Barta bounds for the 4fφ level of MgH¹²⁺ at R = 1

An electron in ℝ³ has H = −½Δ − 12/r_A − 1/r_B in atomic units, with A and B fixed 1 apart. With ξ = r_A+r_B and η = r_B−r_A, 4fφ is ρ³e^(3iφ)f(ξ)g(η), in cylindrical ρ and φ, where f has no node and g has no node. We enclose its energy E without any integral.

Bounds are rounded outwards (lower ones down, upper ones up). Gaps come from the printed bounds.

The atomic ψ = ρ³e^(3iφ)exp(−3r_A) has Hψ/ψ = −9/2 − 1/r_B, which has no floor. With both cusps, ρ³e^(3iφ)exp(−3r_A − (1/4)r_B) has Hψ/ψ = −145/32 − (3/4)cos θ, where AB subtends θ at the electron, so −169/32 ≤ E ≤ −121/32.

For E = −2p², 2r_Ar_B(H−E) acts on fg as the sum of
X = −(ξ²−1)∂² − 8ξ∂ + p²(ξ²−1) − 13ξ and Y = −(1−η²)∂² + 8η∂ + p²(1−η²) − 11η.
X's lowest eigenvalue α and Y's lowest β grow with p and cancel at 4fφ, so α + β ≥ 0 at some p proves E ≥ −2p². By Barta's inequality they lie within the ranges of Xf/f and Yg/g for positive trial functions.

From below, take p = 1.602, t = (ξ−1)/(ξ+1) in [0,1), and f = (ξ+1)^(0.06) e^(−1.602ξ)h(t). Then Xf/f has the term (3.204×4.06 − 13)ξ ≥ 0.00824, and the rest is −0.4322 − 0.1836t − [t(1−t)²h″ + (4 − 8.288t − 2.12t²)h′]/h. Put h = exp(∫v dt) with v = 0.02. That makes the rest
−0.5122 − 0.0182t + 0.0432t² − 0.0004t³,
whose turning and end values are −0.5122 at t = 0, −0.5142 at 0.21 and −0.4877 at 1. Adding the ξ term's 0.00824, α ≥ −0.506.
Put g = exp(∫v dη) with v = 1.39 + 0.08η. Then Yg/g = 2.5664 − 11η − 2.5664η² − (1−η²)(2.0121 + 0.2224η + 0.0064η²) + 8η(1.39 + 0.08η)
= 0.5543 − 0.1024η + 0.0793η² + 0.2224η³ + 0.0064η⁴,
whose turning and end values are 0.5200 at η = −1, 0.5983 at −0.54, 0.5367 at 0.29 and 0.7600 at 1. So β ≥ 0.520, α + β ≥ 0.014, and E ≥ −2(1.602)² ≥ −5.133. Here and below, coefficients are shown rounded, but each step and value uses the exact ones.

From above, take p = 1.597, and f = (ξ+1)^(0.07) e^(−1.597ξ)h(t). Then Xf/f has the term (3.194×4.07 − 13)ξ ≤ −0.00042, and the rest is −0.5036 − 0.2149t − [t(1−t)²h″ + (4 − 8.248t − 2.14t²)h′]/h. Put h = exp(∫v dt) with v = 0.021. That makes the rest
−0.5876 − 0.0421t + 0.0458t² − 0.0004t³,
whose turning and end values are −0.5876 at t = 0, −0.5973 at 0.46 and −0.5843 at 1. Adding the ξ term's −0.00042, α ≤ −0.584.
Put g = exp(∫v dη) with v = 1.398 + 0.047η. Then Yg/g = 2.5504 − 11η − 2.5504η² − (1−η²)(2.0014 + 0.1314η + 0.0022η²) + 8η(1.398 + 0.047η)
= 0.5490 + 0.0526η − 0.1752η² + 0.1314η³ + 0.0022η⁴,
whose turning and end values are 0.1920 at η = −1, 0.5536 at 0.19, 0.5455 at 0.68 and 0.5600 at 1. So β ≤ 0.560, α + β ≤ −0.024, and E ≤ −2(1.597)² ≤ −5.100.

At p = 1.602, α's floor −0.506 becomes −0.61 without the coefficient 0.02. At p = 1.602, β's floor 0.520 becomes −10.36 without the coefficient 1.39 and −0.12 without the coefficient 0.08. Without (ξ+1)^(0.06), Xf/f would fall like −0.184ξ and give no bound.

Tuning p and the polynomials in the two exponents, of the listed degrees in t and η, gives these bounds on E. It starts from a fit to the finite-difference results below. The slack is how far the floors lie under α and β at the true p.
degrees | lower | upper | gap/(−E) | slack under α, β | time
0, 0 | −11.3 | −2.5 | 172% | 0.1, 12 | 2 ms
0, 1 | −5.29 | −5.07 | 4.3% | 0.1, 0.6 | 20 ms
1, 2 | −5.121 | −5.109 | 0.23% | 0.0005, 0.02 | 50 ms
1, 3 | −5.1154 | −5.1118 | 0.070% | 0.0005, 0.003 | 50 ms
2, 4 | −5.114545 | −5.114480 | 0.0013% | 3×10⁻⁵, 0.0001 | 50 ms
3, 6 | −5.11450574 | −5.11450549 | 4.9×10⁻⁶% | <10⁻⁶, <10⁻⁶ | 70 ms

Finite differences, uncertified, give E ≈ −5.11451 and α = −β ≈ −0.5514. At degree 2, the best Yg/g touches its floor at −1.00 (weight 0.07) and 0.38 (weight 0.93), the weights being the Lagrange multipliers of the search for the highest floor. As a distribution these have ⟨η⟩ = 0.28 and ⟨η²⟩ = 0.20, against the true 0.29 and 0.17.